Model of an ion on its third red and first blue sidebands with a Kerr term: which of two sectors lies lower

A doublet (σz = ±1, σ₊ = σ₋† = |↑⟩⟨↓|) couples to an untruncated oscillator a. In units of a's quantum,
H = a†a + 0.5σz + 0.5a†²a² + 0.3(a³σ₊ + a†³σ₋) + 0.6(a†σ₊ + aσ₋).
E₁ is the lowest energy among the states that H connects to |0,↓⟩ (no quanta), and E₂ the same for |0,↑⟩. Enclose E₂ − E₁.

Bounds are rounded outwards (lower ones down, upper ones up), and pivots are rounded down. Gaps come from the printed numbers.

First sector. a³σ₊ annihilates |0,↓⟩, and a†σ₊ and a†³σ₋ alternately generate |0,↓⟩, |1,↑⟩, |4,↓⟩, |5,↑⟩, |8,↓⟩, …. In this chain d(n) = ⟨n|H|n⟩ and β(n) = ⟨n−1|H|n⟩², counting sites from 0.
|4j,↓⟩: d(2j) = 4j − 0.5 + 0.5(4j)(4j−1) = 8j² + 2j − 0.5, β(2j) = 0.09(4j)(4j−1)(4j−2).
|4j+1,↑⟩: d(2j+1) = (4j+1) + 0.5 + 0.5(4j+1)(4j) = 8j² + 6j + 1.5, β(2j+1) = 0.36(4j+1).
Thus d = −0.5, 1.5, 9.5, 15.5, 35.5, 45.5, 77.5, 91.5, … and β = 0, 0.36, 2.16, 1.8, 30.24, 3.24, 118.8, 4.68, ….

Second sector. aσ₋ annihilates |0,↑⟩, and a†³σ₋ and a†σ₊ alternately generate |0,↑⟩, |3,↓⟩, |4,↑⟩, |7,↓⟩, |8,↑⟩, ….
|4j,↑⟩: d(2j) = 4j + 0.5 + 0.5(4j)(4j−1) = 8j² + 2j + 0.5, β(2j) = 0.36(4j).
|4j+3,↓⟩: d(2j+1) = (4j+3) − 0.5 + 0.5(4j+3)(4j+2) = 8j² + 14j + 5.5, β(2j+1) = 0.09(4j+3)(4j+2)(4j+1).
Thus d = 0.5, 5.5, 10.5, 27.5, 36.5, 65.5, 78.5, 119.5, … and β = 0, 0.54, 1.44, 18.9, 2.88, 89.1, 4.32, 245.7, ….

In the first sector, ψ = (20, −6, 1) has Σψ² = 437 and Σdψ² = −200 + 54 + 9.5 = −136.5, and the links subtract 2(120√0.36 + 6√2.16) ≥ 161.63, so ⟨H⟩ ≤ (−136.5 − 161.63)/437 ≤ −0.682. For any weight q > 0, a link can lower the energy by at most qψ(n)² + (β/q)ψ(n−1)², by a completed square. So H ≥ diag R, with R(n) = d(n) − q(n) − β(n+1)/q(n+1) and q(0) = 0. In the second sector, q(2j) = 2(4j) and q(2j+1) = 0.5(4j+3)(4j+2) give
R(2j) = 8j² + 2j + 0.5 − 2(4j) − 0.18(4j+1) = 8j² − 6.72j + 0.32,
R(2j+1) = 8j² + 14j + 5.5 − 0.5(4j+3)(4j+2) − 0.18 = 4j + 2.32.
Beyond site 3, R(n) ≥ R(5) = 10.32 ≥ x = 0.39, so there the pivots of H − x, eliminated inwards by p(n) = d(n) − x − β(n+1)/p(n+1), are at least q(n). From q(4) = 16, rounding down:
p(3): 27.11 − 2.88/16 → 26.93
p(2): 10.11 − 18.9/26.93 → 9.408
p(1): 5.11 − 1.44/9.408 → 4.956
p(0): 0.11 − 0.54/4.956 → 0.001
All are positive, so E₂ ≥ 0.39 > −0.682 ≥ E₁.

Conversely, for E₂, ψ = (50, −7, 1) has Σψ² = 2550 and Σdψ² = 1250 + 269.5 + 10.5 = 1530, and the links subtract 2(350√0.54 + 7√1.44) ≥ 531.1, so ⟨H⟩ ≤ (1530 − 531.1)/2550 ≤ 0.392. For E₁, q(2j) = 0.5(4j)(4j−1) and q(2j+1) = 3(4j+1) give
R(2j) = 8j² + 2j − 0.5 − 0.5(4j)(4j−1) − 0.12 = 4j − 0.62,
R(2j+1) = 8j² + 6j + 1.5 − 3(4j+1) − 0.18(4j+2) = 8j² − 6.72j − 1.86.
Beyond site 3, R(n) ≥ R(4) = 7.38 ≥ x = −0.684, and from q(4) = 28:
p(3): 16.184 − 30.24/28 → 15.104
p(2): 10.184 − 1.8/15.104 → 10.064
p(1): 2.184 − 2.16/10.064 → 1.969
p(0): 0.184 − 0.36/1.969 → 0.001
Hence 1.072 ≤ E₂ − E₁ ≤ 0.392 + 0.684 = 1.076.

With more digits, and the two gaps' sum relative to the splitting of about 1.07:
last site kept | E₁ | E₂ | both gaps/splitting | decided | time
1 | [−0.697, −0.666] | [0.3904, 0.3943] | 0.033 | yes | 7 ms
2 | [−0.68291, −0.68268] | [0.39096, 0.39127] | 5.0e-4 | yes | 7 ms
3 | [−0.682902, −0.682887] | [0.3910386, 0.3910403] | 1.6e-5 | yes | 7 ms
So 1.073925 ≤ E₂ − E₁ ≤ 1.073943 from the last row, against 1 without the coupling. The last row's upper states have ⟨a†a⟩ ≈ 0.0921 and ⟨σz⟩ ≈ −0.830, against ⟨a†a⟩ ≈ 0.0660 and ⟨σz⟩ ≈ 0.957 (uncertified).

With the couplings scaled by λ:
λ | E₂ − E₁
0.25 | [1.00, 1.01]
0.5 | [1.01, 1.02]
0.75 | [1.04, 1.05]
1 | [1.07, 1.08]
1.25 | [1.11, 1.12]
1.5 | [1.16, 1.17]
2 | [1.29, 1.30]